Charge transfer with six strictly correlated electrons on 9 sites of a diamond lattice

A finite lattice model has six electrons, at most two per site. With coordinates in units of 1/√3, the sites are A (1,0,0), B (3,2,0), C (1,4,0), D (2,1,1), E (0,3,1), F (1,2,2), G (4,1,3), H (2,3,3), J (3,2,4). The Coulomb pair energy 60/r is rounded to w = 60, 37, 31, 26, 24, 21, 20 at squared distances r² = 1, 8/3, 11/3, 16/3, 19/3, 8, 9. A pair on one site has w = 120. For 0 ≤ x ≤ 1 the mean occupations are ρ = A 0.8, B 0.4, C 0.5, D 0.7, E x, F 1.4 − x, G 1.4 − x, H 0.8, J x. A plan is a mixture of configurations (lists of occupied sites) with these means, and V(x) is the least mean repulsion of any plan.

The pair energies are
    A   B   C   D   E   F   G   H   J
A 120  37  26  60  31  37  24  24  21
B     120  37  60  31  37  31  31  26
C         120  31  60  37  20  31  21
D             120  37  60  37  37  31
E                 120  60  21  37  24
F                     120  31  60  37
G                         120  37  60
H                             120  60
J                                 120

Lower bounds. For a potential u on the sites, let c be the least of repulsion minus summed u over the 1554 configurations. Averaging over a plan gives V(x) ≥ c + Σ u_i ρ_i(x), a line of slope u_E + u_J − u_F − u_G. Each u below is optimal at the stated x, and a configuration that attains c is in brackets.
1. At x = 0, u = (30, 51, 0, 125, 34, 156, 104, 79, 45) has c = 603 − 545 = 58 (ABDFGH) and Σuρ = 559.1 − 181x, so V ≥ 617.1 − 181x.
2. At x = 1, u = (0, 19, 3, 75, 39, 81, 13, 58, 37) has c = 547 − 228 = 319 (ABDEHJ) and Σuρ = 239.6 − 18x, so V ≥ 558.6 − 18x.
3. Lines 1 and 2 cross at x ≈ 0.36, where u = (27, 39, 0, 102, 40, 135, 98, 85, 64) has c = 529 − 424 = 105 (ABEFGH) and Σuρ = 502.8 − 129x, so V ≥ 607.8 − 129x.
4. Lines 1 and 3 cross at x ≈ 0.18, where u = (30, 48, 0, 112, 37, 146, 104, 79, 48) has c = 659 − 578 = 81 (ABFFGG) and Σuρ = 534.8 − 165x, so V ≥ 615.8 − 165x.
5. Lines 2 and 3 cross at x ≈ 0.44, where u = (25, 38, 0, 100, 39, 113, 42, 84, 63) has c = 529 − 341 = 188 (ABEFGH) and Σuρ = 389.4 − 53x, so V ≥ 577.4 − 53x.
6. Lines 1 and 4 cross at x ≈ 0.08, where u = (30, 51, 0, 122, 34, 153, 104, 79, 48) has c = 603 − 539 = 64 (ABDFGH) and Σuρ = 552.8 − 175x, so V ≥ 616.8 − 175x.
7. Lines 3 and 4 cross at x ≈ 0.22, where u = (26, 44, 0, 104, 37, 135, 100, 85, 61) has c = 529 − 427 = 102 (ABEFGH) and Σuρ = 508.2 − 137x, so V ≥ 610.2 − 137x.
8. Lines 2 and 5 cross at x ≈ 0.54, where u = (0, 19, 3, 75, 36, 82, 17, 59, 38) has c = 529 − 213 = 316 (ABEFGH) and Σuρ = 247.4 − 25x, so V ≥ 563.4 − 25x.
9. Lines 2 and 8 cross at x ≈ 0.69, where u = (0, 19, 3, 75, 36, 78, 13, 55, 34) has c = 547 − 219 = 328 (ABDEHJ) and Σuρ = 233 − 21x, so V ≥ 561 − 21x.

Upper bounds. At both ends, and wherever the highest line changes, a plan attains it:
x = 0: 0.3 ACDFGH + 0.2 ABFFGH + 0.1 ABDFGH + 0.1 ABFFGG + 0.1 ADFGGH + 0.1 CDFFGG + 0.1 CDFGGH costs 0.3·552 + 0.2·634 + 0.1·603 + 0.1·659 + 0.1·656 + 0.1·703 + 0.1·626 = 617.1.
Lines 1 and 6, x = 0.3/6 = 0.05: 0.4 ACDFGH + 0.15 ABFFGG + 0.15 ABFFGH + 0.1 ADFGGH + 0.1 CDFGGH + 0.05 BDEFGH + 0.05 BDFFGJ costs 0.4·552 + 0.15·659 + 0.15·634 + 0.1·656 + 0.1·626 + 0.05·607 + 0.05·695 = 608.05.
Lines 6 and 4, x = 1/10 = 0.1: 0.4 ACDFGH + 0.1 ABFFGG + 0.1 ABFFGH + 0.1 ABFFGJ + 0.1 ADFGGH + 0.1 BDEFGH + 0.1 CDFGGH costs 0.4·552 + 0.1·659 + 0.1·634 + 0.1·603 + 0.1·656 + 0.1·607 + 0.1·626 = 599.3.
Lines 4 and 7, x = 5.6/28 = 0.2: 0.5 ACDFGH + 0.2 ABFFGJ + 0.1 ABFGGH + 0.1 BDEFGH + 0.1 DEFGGH costs 0.5·552 + 0.2·603 + 0.1·592 + 0.1·607 + 0.1·663 = 582.8.
Lines 7 and 3, x = 2.4/8 = 0.3: 0.5 ACDFGH + 0.1 ABEFGH + 0.1 ABFFGJ + 0.1 ABFGHJ + 0.1 BDEFGJ + 0.1 DEFGGH costs 0.5·552 + 0.1·529 + 0.1·603 + 0.1·553 + 0.1·583 + 0.1·663 = 569.1.
Lines 3 and 5, x = 30.4/76 = 0.4: 0.5 ACDFGH + 0.1 ABEFGH + 0.1 ABEFGJ + 0.1 ABFGHJ + 0.1 BDEFGJ + 0.1 DEFGHJ costs 0.5·552 + 0.1·529 + 0.1·508 + 0.1·553 + 0.1·583 + 0.1·629 = 556.2.
Lines 5 and 8, x = 14/28 = 0.5: 0.3 ACDFGH + 0.2 ABEFGH + 0.1 ABEFGJ + 0.1 ACDFHJ + 0.1 ADEGHJ + 0.1 BDEFGJ + 0.1 CDFGHJ costs 0.3·552 + 0.2·529 + 0.1·508 + 0.1·573 + 0.1·541 + 0.1·583 + 0.1·590 = 550.9.
Lines 8 and 9, x = 2.4/4 = 0.6: 0.2 ABEFGH + 0.2 ACDFGH + 0.2 ACDFHJ + 0.1 ABEFGJ + 0.1 ADEGHJ + 0.1 BDEGHJ + 0.1 CDEFGJ costs 0.2·529 + 0.2·552 + 0.2·573 + 0.1·508 + 0.1·541 + 0.1·560 + 0.1·567 = 548.4.
Lines 9 and 2, x = 2.4/3 = 0.8: 0.2 ABEFGH + 0.2 ACDEHJ + 0.2 ACDFHJ + 0.1 ABEFGJ + 0.1 ADEGHJ + 0.1 BDEGHJ + 0.1 CDEFGJ costs 0.2·529 + 0.2·531 + 0.2·573 + 0.1·508 + 0.1·541 + 0.1·560 + 0.1·567 = 544.2.
x = 1: 0.4 ACDEHJ + 0.2 ABEFHJ + 0.1 ABEFGJ + 0.1 ADEGHJ + 0.1 BDEGHJ + 0.1 CDEFGJ costs 0.4·531 + 0.2·553 + 0.1·508 + 0.1·541 + 0.1·560 + 0.1·567 = 540.6.
Mixing neighbouring plans attains it in between, so V is exact throughout. Its greatest sag below its end-to-end chord is 30.3, and relative to that the largest gap was 31% with 2 lines, 11% with 3 or 4, 3.4% with 5 to 7 and 1.1% with 8.

At a kink two potentials are optimal, so their difference stops a combination of counts n from fluctuating:
x | slope | in every optimal plan
0.05 | −181 → −175 | n(J) − n(DF) = −2
0.1 | −175 → −165 | 3n(E) − 3n(B) − 7n(F) − 10n(D) = −17, and also n(DF) = 2
0.2 | −165 → −137 | 17n(J) + 10n(H) + 4n(CE) − 4n(D) − 7n(F) = 3, and also n(FH) = 2
0.3 | −137 → −129 | 3n(EJ) + n(A) − 2n(DG) − 5n(B) = −3, and also n(BCG) = 2
0.4 | −129 → −53 | n(C) − n(AD) − 21n(F) − 55n(G) = −77, and also n(F) = 1
0.5 | −53 → −25 | 14n(C) + 11n(E) + 3n(B) − 3n(F) = 11, and also n(CE) = 1
0.6 | −25 → −21 | n(FGHJ) = 3
0.8 | −21 → −18 | n(EFHJ) = 3
For any bias b between −129 and −53, V(x) − bx is least at x = 0.4.